Charge transfer with three strictly correlated electrons on 6 sites of a square lattice

A finite lattice model has three electrons, at most one per site. The sites are A (0,0), B (1,0), C (2,0), D (4,0), E (4,1), F (5,1):

  A B C   D
          E F

The softened Coulomb pair energy 120/√(r² + 2) is rounded to w = 69, 60, 49, 45, 36, 35, 28, 28, 23 at squared distances r² = 1, 2, 4, 5, 9, 10, 16, 17, 26. For 0 ≤ x ≤ 0.8 the mean occupations are ρ = A 1 − x, B 1 − x, C 0.4, D 0.2 + x, E 0.3, F 0.1 + x. A plan is a mixture of configurations (lists of occupied sites) with these means, and V(x) is the least mean repulsion of any plan.

The pair energies are
   B  C  D  E  F
A 69 49 28 28 23
B    69 36 35 28
C       49 45 35
D          69 60
E             69

Lower bounds. For a potential u on the sites, let c be the least of repulsion minus summed u over the 20 configurations. Averaging over a plan gives V(x) ≥ c + Σ u_i ρ_i(x), a line of slope u_D + u_F − u_A − u_B. Each u below is optimal at the stated x, and a configuration that attains c is in brackets.
1. At x = 0, u = (55, 80, 67, 13, 12, 0) has c = 187 − 202 = −15 (ABC) and Σuρ = 168 − 122x, so V ≥ 153 − 122x.
2. At x = 0.8, u = (0, 13, 33, 82, 87, 73) has c = 125 − 169 = −44 (ADE) and Σuρ = 76 + 142x, so V ≥ 32 + 142x.
3. Lines 1 and 2 cross at x ≈ 0.46, where u = (9, 23, 16, 19, 15, 0) has c = 133 − 51 = 82 (ABD) and Σuρ = 46.7 − 13x, so V ≥ 128.7 − 13x.
4. Lines 1 and 3 cross at x ≈ 0.22, where u = (9, 34, 24, 16, 15, 0) has c = 133 − 59 = 74 (ABD) and Σuρ = 60.3 − 27x, so V ≥ 134.3 − 27x.
5. Lines 2 and 3 cross at x ≈ 0.62, where u = (0, 14, 34, 37, 42, 27) has c = 122 − 76 = 46 (ACE) and Σuρ = 50.3 + 50x, so V ≥ 96.3 + 50x.
6. Lines 1 and 4 cross at x ≈ 0.20, where u = (55, 80, 70, 16, 15, 0) has c = 187 − 205 = −18 (ABC) and Σuρ = 170.7 − 119x, so V ≥ 152.7 − 119x.
7. Lines 3 and 5 cross at x ≈ 0.51, where u = (0, 14, 34, 37, 33, 18) has c = 126 − 71 = 55 (ACD) and Σuρ = 46.7 + 41x, so V ≥ 101.7 + 41x.
8. Lines 2 and 5 cross at x ≈ 0.70, where u = (0, 13, 33, 37, 42, 28) has c = 107 − 61 = 46 (ACF) and Σuρ = 49 + 52x, so V ≥ 95 + 52x.

Upper bounds. At both ends, and wherever the highest line changes, a plan attains it:
x = 0: 0.4 ABC + 0.3 ABE + 0.2 ABD + 0.1 ABF costs 0.4·187 + 0.3·132 + 0.2·133 + 0.1·120 = 153.
Lines 1 and 6, x = 0.3/3 = 0.1: 0.3 ABD + 0.3 ABE + 0.2 ABC + 0.1 ACF + 0.1 BCF costs 0.3·133 + 0.3·132 + 0.2·187 + 0.1·107 + 0.1·132 = 140.8.
Lines 6 and 4, x = 18.4/92 = 0.2: 0.4 ABD + 0.2 ABE + 0.2 BCF + 0.1 ACE + 0.1 ACF costs 0.4·133 + 0.2·132 + 0.2·132 + 0.1·122 + 0.1·107 = 128.9.
Lines 4 and 3, x = 5.6/14 = 0.4: 0.4 BDF + 0.3 ACE + 0.2 ABD + 0.1 ACF costs 0.4·124 + 0.3·122 + 0.2·133 + 0.1·107 = 123.5.
Lines 3 and 7, x = 27/54 = 0.5: 0.5 BDF + 0.2 ACE + 0.1 ACD + 0.1 ACF + 0.1 ADE costs 0.5·124 + 0.2·122 + 0.1·126 + 0.1·107 + 0.1·125 = 122.2.
Lines 7 and 5, x = 5.4/9 = 0.6: 0.4 BDF + 0.2 ADE + 0.2 CDF + 0.1 ACE + 0.1 ACF costs 0.4·124 + 0.2·125 + 0.2·144 + 0.1·122 + 0.1·107 = 126.3.
Lines 5 and 8, x = 1.3/2 = 0.65: 0.35 BDF + 0.25 ADE + 0.25 CDF + 0.1 ACF + 0.05 CEF costs 0.35·124 + 0.25·125 + 0.25·144 + 0.1·107 + 0.05·149 = 128.8.
Lines 8 and 2, x = 63/90 = 0.7: 0.3 BDF + 0.3 CDF + 0.2 ADE + 0.1 ADF + 0.1 CEF costs 0.3·124 + 0.3·144 + 0.2·125 + 0.1·111 + 0.1·149 = 131.4.
x = 0.8: 0.4 CDF + 0.2 BDF + 0.2 DEF + 0.1 ADE + 0.1 ADF costs 0.4·144 + 0.2·124 + 0.2·198 + 0.1·125 + 0.1·111 = 145.6.
Mixing neighbouring plans attains it in between, so V is exact throughout. Its greatest sag below its end-to-end chord is 26.18, and relative to that the largest gap was 98% with 2 lines, 26% with 3 or 4, 2.9% with 5 or 6 and 0.37% with 7.

At a kink two potentials are optimal, so their difference stops a combination of counts n from fluctuating:
x | slope | in every optimal plan
0.1 | −122 → −119 | n(CDE) = 1
0.2 | −119 → −27 | n(DEF) = 1
0.4 | −27 → −13 | 3n(D) − 8n(C) − 11n(B) = −8, and also n(BC) = 1
0.5 | −13 → 41 | n(AB) = 1
0.6 | 41 → 50 | n(EF) = 1
0.65 | 50 → 52 | n(F) − n(BC) = 0
0.7 | 52 → 142 | n(DEF) = 2
For any bias b between −119 and −27, V(x) − bx is least at x = 0.2.